26 spin-polarized electrons in a three-dimensional parabolic dot

N = 26 spin-polarized electrons have H = Σ½(pᵢ² + rᵢ²) + ΣV(rᵢⱼ) on ℝ³, in oscillator units, with V = 0.5/r for each of 325 pair distances r. This is Hooke's atom with ω = 4 in atomic units. E is the ground-state energy.

Bounds are rounded outwards (lower ones down, upper ones up), and the constants in the tangent and Onsager bounds in the safe direction. Gaps come from the printed numbers.

Filling shells gives 1 × 1.5 + 3 × 2.5 + 6 × 3.5 + 10 × 4.5 + 6 × 5.5 = 108 for V = 0, of which 106.5 is internal. Keeping fractions x of the internal kinetic energy and y of the trap leaves 106.5√(xy).

Tangent: convexity in r² gives 1/r ≥ 3/(2 × 3.3) − r²/(2 × 3.3³). Over 325 pairs that uses 26 × 0.5/3.3³ ≤ 0.36175 of the trap, so E ≥ 1.5 + 106.5√0.63825 + 243.75/3.3, at least 160.44.

Pairs: give them 0.05 of the kinetic energy and 0.41 of the trap, as 0.1p²/26 + 0.41r²/52 + 0.5/r each. Its levels are certified to be at least 0.2473 in odd states. So E ≥ 1.5 + 106.5√(0.95 × 0.59) + 325 × 0.2473 ≥ 161.60. Giving them everything, as Hall and Post do, yields 136.79.

Onsager: centre a countercharge 26 on the centre of mass, ρ = 0, filling a ball of radius 3.15. Its potential is at least 39(1 − ρ²/29.7675)/3.15, and its self-energy is 405.6/3.15. Spreading each electron in a ball of radius 3.15/∛26 costs at most 0.9∛26/3.15. As field energy is positive, ΣV + 0.415922 × ½Σρᵢ² ≥ 0.5 × (193.1428 − 22.0072) up to rounding, so E ≥ 1.5 + 106.5√0.584078 + 85.5678, at least 168.46.

From above, average the C(15, 6) determinants of least quanta at internal frequency Ω. By relative quanta q, with 1/r in units of √(Ω/2π):
q | pairs | ⟨1/r⟩ | product
1 | 1965/16 | 4/3 | 163.750
3 | 2065/16 | 1 | 129.063
5 | 999/16 | 5/6 | 52.031
7 | 171/16 | 35/48 | 7.793
The sum is 352.637, so the energy is 1.5 + 53.25(Ω + 1/Ω) + 70.341√Ω, and Ω = 0.75 gives E ≤ 173.36.

Relative to the shift 173.36 − 108, the gaps are 20% for the tangent, 18% for pairs and 7.5% for Onsager, so 168.46 ≤ E ≤ 173.36.

For other N:
N | free | tangent point | tangent bound | radius | Onsager | Ω | upper
13 | 43.5 | 2.85 | 57.64 | 2.8 | 58.98 | 0.82 | 60.92
25 | 102.5 | 3.25 | 151.26 | 3.15 | 158.58 | 0.76 | 163.23
27 | 113.5 | 3.3 | 169.76 | 3.2 | 178.50 | 0.75 | 183.65
52 | 268 | 3.8 | 456.52 | 3.65 | 492.73 | 0.67 | 504.57